Order of two Bloch levels at A in a hexagonal lattice with space group P6/mmm

A particle in the infinite continuum has H = −∇² + V, with

V = −C₁
C₁ = [cos x + cos y + cos(x − y)] cos z

The coordinates are the phases bᵢ·r of the cell's reciprocal basis, so ∇² = ∂x² + ∂x∂y + ∂y² + 1.5∂z², with energies in units of ħ²b₁²/2m. Reciprocal vectors G = (h, j, l) have integer entries, and |G|² = h² + hj + j² + 1.5l².

At Bloch vector k = (0, 0, 1/2), sector A is even under (x, y, z) → (−x, −x + y, z), (−x + y, y, z) and (x, y, −z). Sector B is even under (−x, −x + y, z) and (−x + y, y, z), and odd under (x, y, −z). Bound their lowest levels, E_A and E_B, and Δ = E_B − E_A.

Bounds are rounded outwards (lower ones down, upper ones up). Percentages and bounds on Δ come from the printed numbers.

Term by term, V ≥ v = −(1×3) = −3.

Sector A has symmetrized waves of kinetic energy 0.375, 1.375, 3.375, …, of which eight are needed.

function | kinetic energy t | mean square
f₁ = cos(z/2) | 0.375 | 1/2
f₂ = [cos x + cos y + cos(x − y)] cos(z/2) | 1.375 | 3/4
f₃ = [cos(2x − y) + cos(x − 2y) + cos(x + y)] cos(z/2) | 3.375 | 3/4
f₄ = cos(3z/2) | 3.375 | 1/2
f₅ = [cos 2x + cos 2y + cos(2x − 2y)] cos(z/2) | 4.375 | 3/4
f₆ = [cos x + cos y + cos(x − y)] cos(3z/2) | 4.375 | 3/4
f₇ = [cos(2x − y) + cos(x − 2y) + cos(x + y)] cos(3z/2) | 6.375 | 3/4
f₈ = [cos 2x + cos 2y + cos(2x − 2y)] cos(3z/2) | 7.375 | 3/4

C₁f₁ = (1/2) f₂ + (1/2) f₆
Vf₁ = −0.5 f₂ − 0.5 f₆
C₁f₂ = (3/4) f₁ + (1/2) f₂ + (1/2) f₃ + (3/4) f₄ + (1/4) f₅ + (1/2) f₆ + (1/2) f₇ + (1/4) f₈
Vf₂ = −0.75 f₁ − 0.5 f₂ − 0.5 f₃ − 0.75 f₄ − 0.25 f₅ − 0.5 f₆ − 0.5 f₇ − 0.25 f₈

So f₁ has energy θ = 0.375, and squared couplings (after normalization) w₂ = 0.5²×(3/2) = 0.375 and w₆ = 0.5²×(3/2) = 0.375. Orthogonal to f₁ and f₂, H ≥ t + v ≥ 3.375 − 3 = 0.375. So E = −0.66 is a lower bound if the Schur complement of H − E on f₁ and f₂ is nonnegative. Each other function lowers that by at most the product of its couplings over t + v − E, which leaves 1/2 × [[a, b], [b, c]], with
a = 1.035 − 0.375/2.035 ≥ 0.85
c = 2.3025 − 0.9375/1.035 − 0.46875/2.035 − 0.375/4.035 − 0.09375/5.035 ≥ 1.054
|b| = |−0.75 − 0.375/2.035| ≤ 0.935
As a > 0 and ac ≥ b², E_A ≥ −0.66. From above, f₁ + u f₂ has energy (0.375 − 1.5 u + 1.3125 u²)/(1 + 1.5 u²), and u = 0.55 gives E_A ≤ −0.03.

Sector B starts at t = 0.375, 1.375, 3.375, …, of which eight are needed.

function | t | mean square
g₁ = sin(z/2) | 0.375 | 1/2
g₂ = [cos x + cos y + cos(x − y)] sin(z/2) | 1.375 | 3/4
g₃ = [cos(2x − y) + cos(x − 2y) + cos(x + y)] sin(z/2) | 3.375 | 3/4
g₄ = sin(3z/2) | 3.375 | 1/2
g₅ = [cos 2x + cos 2y + cos(2x − 2y)] sin(z/2) | 4.375 | 3/4
g₆ = [cos x + cos y + cos(x − y)] sin(3z/2) | 4.375 | 3/4
g₇ = [cos(2x − y) + cos(x − 2y) + cos(x + y)] sin(3z/2) | 6.375 | 3/4
g₈ = [cos 2x + cos 2y + cos(2x − 2y)] sin(3z/2) | 7.375 | 3/4

C₁g₁ = −(1/2) g₂ + (1/2) g₆
Vg₁ = 0.5 g₂ − 0.5 g₆
C₁g₂ = −(3/4) g₁ − (1/2) g₂ − (1/2) g₃ + (3/4) g₄ − (1/4) g₅ + (1/2) g₆ + (1/2) g₇ + (1/4) g₈
Vg₂ = 0.75 g₁ + 0.5 g₂ + 0.5 g₃ − 0.75 g₄ + 0.25 g₅ − 0.5 g₆ − 0.5 g₇ − 0.25 g₈

Here θ = 0.375, and w₂ = 0.5²×(3/2) = 0.375 and w₆ = 0.5²×(3/2) = 0.375. Keeping g₁ and g₂, with E = −0.17 below 3.375 − 3:
a = 0.545 − 0.375/1.545 ≥ 0.302
c = 3.0675 − 0.9375/0.545 − 0.46875/1.545 − 0.375/3.545 − 0.09375/4.545 ≥ 0.917
|b| = |0.75 − 0.375/1.545| ≤ 0.508
As a > 0 and ac ≥ b², E_B ≥ −0.17. From above, g₁ + u g₂ has energy (0.375 + 1.5 u + 2.8125 u²)/(1 + 1.5 u²), and u = −0.29 gives E_B ≤ 0.16.

So far −0.14 ≤ Δ ≤ 0.82, which leaves the order open. Now let P project on a sector's n functions of least kinetic energy, listed above or not. Ritz's upper bound ignores the rest. Schur's lower bound keeps the couplings to them, but lowers V to −3 among them. Aronszajn's lowers W = V + 3 ≥ 0 to WP(PWP)⁻¹PW, and also bounds the second level, which Temple's inequality needs.

sector | n | Ritz (upper) | Schur | Aronszajn | Temple | (upper − best lower)/splitting | time
A | 1 | 0.38 | −1.81 | −1.69 | no bound | 551% | 3 ms
A | 4 | −0.09 | −0.54 | −0.44 | −0.94 | 93% | 2 ms
A | 9 | −0.2850 | −0.2943 | −0.2934 | −0.3381 | 2.2% | 2 ms
A | 22 | −0.291696 | −0.291756 | −0.291753 | −0.292454 | 0.015% | 3 ms
A | 50 | −0.29174675 | −0.29174680 | −0.29174680 | −0.29174789 | 1.3×10⁻⁵% | 5 ms
B | 1 | 0.38 | −1.81 | −1.69 | no bound | 551% | 3 ms
B | 4 | 0.14 | −0.03 | −0.01 | −0.10 | 40% | 3 ms
B | 9 | 0.08445 | 0.08343 | 0.08346 | 0.07970 | 0.26% | 3 ms
B | 22 | 0.0837313 | 0.0837284 | 0.0837284 | 0.0836997 | 0.00077% | 3 ms

Hence 0.37547515 ≤ Δ ≤ 0.37547810, and A is lower. Among all the levels at this k (uncertified), E_A is band 1 and E_B is band 2.

First-order perturbation theory gives Δ = 0, missing the splitting. Second order gives 0.375 − 0.375/1 − 0.375/4 ≈ −0.094 for A, which is provably too high, by about 53% of |Δ|. For B it gives 0.375 − 0.375/1 − 0.375/4 ≈ −0.094, which is provably too low, by about 47% of |Δ|.

Against E_A ≈ −0.29175, at n = 9 the Ritz value, −0.28504, is 0.00671 too high and the Schur bound, −0.29421, is 0.00246 too low. The omitted part of the state has mean kinetic energy 11 and mean potential −0.3 (uncertified), where the bound assumes −3. Giving every omitted function the least of their kinetic energies, 9.375, makes the Schur bound −0.29602, which multiplies its error by 1.7.